Ground-state bootstrap of a ring of double wells

On the whole of ℝ⁴, with ħ = 1, H = ½(p_x² + p_y² + p_z² + p_w²) + V and
  V = −0.5(x² + y² + z² + w²) + 0.1(x⁴ + y⁴ + z⁴ + w⁴) + (x²w² + x²y² + y²z² + z²w²).
Bound the ground energy E₀ on both sides.

Bounds, including derived ones, are rounded outwards (lower ones down, upper ones up). Widths, growth factors and percentages come from the printed numbers, and keep two significant digits.

Expanded, V = 0.1x⁴ + x²y² + x²w² + 0.1y⁴ + y²z² + 0.1z⁴ + z²w² + 0.1w⁴ − 0.5x² − 0.5y² − 0.5z² − 0.5w². The ground state is invariant under w → −w, z → −z, y → −y, x → −x, (y, w) → (w, y), (x, z) → (z, x) and (x, y, z, w) → (y, x, w, z). The partial derivatives of V are
  V_x = 0.4x³ + 2xy² + 2xw² − x
  V_y = 2x²y + 0.4y³ + 2yz² − y
  V_z = 2y²z + 0.4z³ + 2zw² − z
  V_w = 2x²w + 2z²w + 0.4w³ − w
Stationarity, ⟨[H, O]⟩ = 0, gives
  O = xp_x: ⟨p_x²⟩ = 0.4⟨x⁴⟩ + 2⟨x²y²⟩ + 2⟨x²w²⟩ − ⟨x²⟩
So E₀ = ⟨ε⟩, with ε = 0.3x⁴ + 3x²y² + 3x²w² + 0.3y⁴ + 3y²z² + 0.3z⁴ + 3z²w² + 0.3w⁴ − x² − y² − z² − w².

Every state has ⟨O†O⟩ ≥ 0, and the ground state also has ⟨O†[H, O]⟩ ≥ 0, as O cannot lower its energy. For O = ∂_x + W, with a polynomial W, these are ⟨P⟩ ≥ 0 and ⟨N⟩ ≥ 0, where
  P = xV_x + W² − W_x, N = ½V_xx − 2WV_x + 0.5|∇W|², and likewise in the other variables.

From below:
  O = ∂_x + 0.4x: P₁ = 0.4x⁴ + 2x²y² + 2x²w² − 0.84x² − 0.4
  O = ∂_y + 0.4y: P₂ = 2x²y² + 0.4y⁴ + 2y²z² − 0.84y² − 0.4
  O = ∂_z + 0.4z: P₃ = 2y²z² + 0.4z⁴ + 2z²w² − 0.84z² − 0.4
  O = ∂_w + 0.4w: P₄ = 2x²w² + 2z²w² + 0.4w⁴ − 0.84w² − 0.4
  ε − 0.5P₁ − 0.5P₂ − 0.5P₃ − 0.5P₄ = 0.1x⁴ + x²y² + x²w² + 0.1y⁴ + y²z² + 0.1z⁴ + z²w² + 0.1w⁴ − 0.58x² − 0.58y² − 0.58z² − 0.58w² + 0.8
This equals −0.96 + 0.901x²y² + 0.901y²z² + 0.901x²w² + 0.901z²w² + vᵀGv, where the positive pivots of G's Gaussian elimination show that it is a sum of squares:
  v = (w², z², y², x², 1), G = [0.1, 0.0495, 0, 0.0495, −0.29; 0.0495, 0.1, 0.0495, 0, −0.29; 0, 0.0495, 0.1, 0.0495, −0.29; 0.0495, 0, 0.0495, 0.1, −0.29; −0.29, −0.29, −0.29, −0.29, 1.76], pivots ≈ 0.10, 0.075, 0.068, 0.0039, 0.070
Hence E₀ ≥ −0.96.

From above:
  O = ∂_x + 3.2x: N₅ = −2.56x⁴ − 12.8x²y² − 12.8x²w² + 7x² + y² + w² + 4.62
  O = ∂_y + 3.2y: N₆ = −12.8x²y² − 2.56y⁴ − 12.8y²z² + x² + 7y² + z² + 4.62
  O = ∂_z + 3.2z: N₇ = −12.8y²z² − 2.56z⁴ − 12.8z²w² + y² + 7z² + w² + 4.62
  O = ∂_w + 3.2w: N₈ = −12.8x²w² − 12.8z²w² − 2.56w⁴ + x² + z² + 7w² + 4.62
  −ε − 0.12N₅ − 0.12N₆ − 0.12N₇ − 0.12N₈ = 0.0072x⁴ + 0.072x²y² + 0.072x²w² + 0.0072y⁴ + 0.072y²z² + 0.0072z⁴ + 0.072z²w² + 0.0072w⁴ − 0.08x² − 0.08y² − 0.08z² − 0.08w² − 2.2176
This equals −2.7 + 0.065x²y² + 0.065y²z² + 0.065x²w² + 0.065z²w² + vᵀGv:
  v = (w², z², y², x², 1), G = [0.0072, 0.0035, 0, 0.0035, −0.04; 0.0035, 0.0072, 0.0035, 0, −0.04; 0, 0.0035, 0.0072, 0.0035, −0.04; 0.0035, 0, 0.0035, 0.0072, −0.04; −0.04, −0.04, −0.04, −0.04, 0.4824], pivots ≈ 0.0072, 0.0055, 0.0050, 7.5×10⁻⁴, 0.032
Hence E₀ ≤ 2.7.

Give weight 1 to x, y, z and w and weight 2 to each momentum. Both conditions, for all O up to a total weight, and stationarity, for products of two such O, form a semidefinite program in the moments. Its least and greatest ⟨H⟩ bound E₀, and its duals are checked exactly. The width between the bounds is relative to the zero-point energy, E₀ − min V ≈ 2.40.

constraints | free moments | lower | upper | width | seconds
⟨V⟩ with position moments only | 4 | −1.2501 | none | — | 0.04
weight 2, without ⟨O†[H, O]⟩ ≥ 0 | 4 | −0.88 | none | — | 0.1
weight 2 (19 operators) | 4 | −0.88 | 2.65 | 1.5 | 0.1
weight 3 (55 operators) | 10 | 1.121 | 1.58 | 0.19 | 0.5
weight 4 (140 operators) | 22 | 1.1508 | 1.175 | 0.010 | 1
weight 5 (316 operators) | 43 | 1.151966 | 1.15224 | 1.1×10⁻⁴ | 4
weight 6 (660 operators) | 80 | 1.15198750 | 1.1519910 | 1.5×10⁻⁶ | 13
weight 7 (1284 operators) | 143 | 1.15198823 | 1.15198829 | 2.5×10⁻⁸ | 72

Trial states give E₀ ≤ 1.26 (Hartree product) and E₀ ≤ 1.15198870 (15 oscillator states a variable). The bootstrap's upper bound passes the first at weight 4.

With constraints left out at weight 5, each bound's distance from the opposite end of the best interval, [1.15198823, 1.15198829], grows by the factor in brackets:

restriction | lower | upper
no product of two momenta | 1.15135 (×29) | 1.1597 (×31)
no O above weight 2 mixes three variables | 1.15188 (×4.9) | 1.1552 (×13)
⟨O†O⟩ only without momenta | 1.1485 (×160) | 1.169 (×68)
⟨O†[H, O]⟩ ≥ 0 only to weight 4, stationarity kept | 1.1508 (×53) | 1.175 (×91)
⟨O†O⟩ only to weight 4 | 1.15186 (×5.8) | 1.1564 (×18)

The same constraints bound other means. The further columns are uncertified.

mean of | certified at weight 5 | a loose optimum at weight 2, without ⟨O†[H, O]⟩ ≥ 0 | Hartree product state
x² | [0.49934, 0.49950] | 1.41 | 0.44
x²y² | [0.18756, 0.18761] | 0 within 10⁻⁴ | 0.20
y²w² | [0.27570, 0.27623] | 3.96 | 0.20
x⁴ | [0.74859, 0.74917] | 3.96 | 0.56
p_x² | [0.55044, 0.55056] | 0.18 | 0.57

O = x − 0.01x³ − 0.12xy² + 0.04xz² − 0.12xw² has zero mean, ⟨O[H, O]⟩ ≤ 0.4118 and ⟨O²⟩ ≥ 0.4252, so E₁ − E₀ ≤ 0.969 (diagonalization gives 0.966). The variance of x is at least 0.499, so the dipole sum rule makes its polarizability at least 4 × 0.499² ≥ 0.996. A Gaussian with variances 0.44, 0.44, 0.44 and 0.44 gives E₀ ≤ 1.264, above the best upper bound by 4.7% of the zero-point energy.